Weighted Anderson clusters for the spin-(½, 5/2) Heisenberg cross-coupled ladder

Each cell n ∈ ℤ has spins aₙ and bₙ of lengths ½ and 5/2 (ħ = 1), and

H = Σₙ [aₙ·aₙ₊₁ + bₙ·bₙ₊₁ + aₙ·bₙ + 0.5 (aₙ·bₙ₊₁ + bₙ·aₙ₊₁)].

Bound the ground-state energy per cell, e, by sharing each coupling among its copies in a finite cluster, equally and then optimally.

Gaps come from the printed, rounded bounds. A tiny safety margin can put a bound just below a level that is a round number.

If the translates of K add up to H, then e is at least K's lowest level. All bounds are verified and rounded outwards. On the consecutive sites a₁, b₁, a₂, b₂ (written a₁…b₂), equal shares give

K = a₁·a₂ + b₁·b₂ + (1/2) (a₁·b₁ + a₂·b₂ + a₁·b₂ + b₁·a₂).

For total spin 0, with a₁ + b₁ of length 2 or 3, the matrix is [[−107/12, −√35/12], [−√35/12, −109/12]]. The lowest sectors of K begin at −9.5 for total spin 0 (2 multiplets), −8.5 for 1 (4), −7 for 2 (4) and −4.5 for 3 (4). So e ≥ −9.5.

On b₁…b₃, equal shares give

K = a₂·a₃ + (1/2) (b₁·b₂ + b₂·b₃ + a₂·b₂ + a₃·b₃ + a₂·b₃) + (1/4) (b₁·a₂ + b₂·a₃).

The lowest sectors of K begin at −6.825 for total spin ½ (8 multiplets), −8.2903 for 3/2 (16), −8.272 for 5/2 (21) and −6.722 for 7/2 (20). So e ≥ −8.291.

The lowest multiplet has ⟨b₁·b₂⟩ = −7.67 and ⟨b₂·b₃⟩ = −7.18; ⟨a₂·b₂⟩ = 1.23 and ⟨a₃·b₃⟩ = −1.73; ⟨b₁·a₂⟩ = −1.37 and ⟨b₂·a₃⟩ = 1.12. To first order, moving part of a positive coupling to a copy with a higher mean raises the level. Optimizing and rounding gives

K = a₂·a₃ + 0.5 b₁·b₂ + 0.5 b₂·b₃ + 0.5 a₂·b₂ + 0.5 a₃·b₃ + 0.5 a₂·b₃ + 0.5 b₂·a₃.

The lowest sectors of K begin at −6.500 for total spin ½, −7.750 for 3/2, −8.25000 for 5/2 and −7.25 for 7/2. So e ≥ −8.25001. This cluster's −8.25 in the table below was confirmed in exact arithmetic.

Matrix-product states of bond dimension χ give e ≤ −7.350 (χ = 2), −7.562 (χ = 4), −7.669 (χ = 8), −7.705 (χ = 16), −7.714 (χ = 32) and −7.717 (χ = 48). For 6 of the 9 clusters tried, picked by their results, the table has the lower bound with equal shares, that level's total spin, and the bound with optimized shares. A gap is the distance to −7.717 as a fraction of |e| ≈ 7.717.

cluster | spins | states | equal shares | total spin | gap | optimized | gap | time
a₁…b₂ | 4 | 144 | −9.5 | 0 | 23% | −9.5 | 23% | 0.01 s
b₁…b₃ | 5 | 864 | −8.291 | 3/2 | 7.4% | −8.25 | 6.9% | 0.07 s
a₁…b₃ | 6 | 1728 | −8.200 | 2 | 6.3% | −8.043 | 4.2% | 0.09 s
a₁…a₄ | 7 | 3456 | −8.365 | 3/2 | 8.4% | −8.041 | 4.2% | 0.4 s
b₁…b₄ | 7 | 10368 | −8.306 | ½ | 7.6% | −8.041 | 4.2% | 0.4 s
b₁…a₅ | 8 | 20736 | −8.274 | 1 | 7.2% | −8.041 | 4.2% | 2 s

So −8.041 ≤ e ≤ −7.717. The lower bound comes from the row a₁…a₄, by a separate certificate that is not printed. On a₁…a₄ optimizing gains 0.324. With the rest kept equal, reweighting aₙ·aₙ₊₁, bₙ·bₙ₊₁ and aₙ·bₙ alone recovers 73% of the unrounded gain; aₙ·bₙ₊₁ and bₙ·aₙ₊₁ alone, 80% (separate gains need not add up).

On b₁…a₅, the rounded shares below, listed from left to right, prove e ≥ −8.043. This cluster's −8.041 in the table above uses the shares before rounding. At the optimum, some state of the lowest level gives all copies of a term one mean. The means are uncertified.

term | copies' means at equal shares | new shares | common mean at the optimum | trial state
aₙ·aₙ₊₁ | −0.71, −0.02, 0.18 | 0.35, 0.5, 0.15 | −0.475 | −0.394
bₙ·bₙ₊₁ | −7.77, −6.95, −7.56 | 0.15, 0.5, 0.35 | −7.444 | −7.077
aₙ·bₙ | −0.04, 0.07, −1.70 | 0.28, 0.55, 0.17 | −0.532 | −1.174
aₙ·bₙ₊₁ | −0.11, −0.25 | 0.29, 0.21 | 0.411 | 0.928
bₙ·aₙ₊₁ | −0.14, 0.07, 1.16, −1.20 | 0.06, 0.25, 0.24, −0.05 | 0.411 | 0.928

With coupling J on aₙ·bₙ₊₁ and bₙ·aₙ₊₁, the cluster b₁…b₃ has these rounded best shares. The upper bounds use χ ≤ 16.

J | equal-share bound | shares of bₙ·bₙ₊₁ | aₙ·bₙ | bₙ·aₙ₊₁ | e ≥ | e ≤
0.25 | −8.676 | 0.5, 0.5 | 0.75, 0.25 | −0.25, 0.5 | −8.645 | −8.255
0.75 | −8.722 | 0.49, 0.51 | 0.48, 0.52 | 0.35, 0.4 | −8.715 | −8.176
1 | −9.430 | 0.5, 0.5 | 0.5, 0.5 | 0.6, 0.4 | −9.420 | −8.865
1.5 | −10.952 | 0.45, 0.55 | 2.25, −1.25 | 1.3, 0.2 | −10.886 | −10.292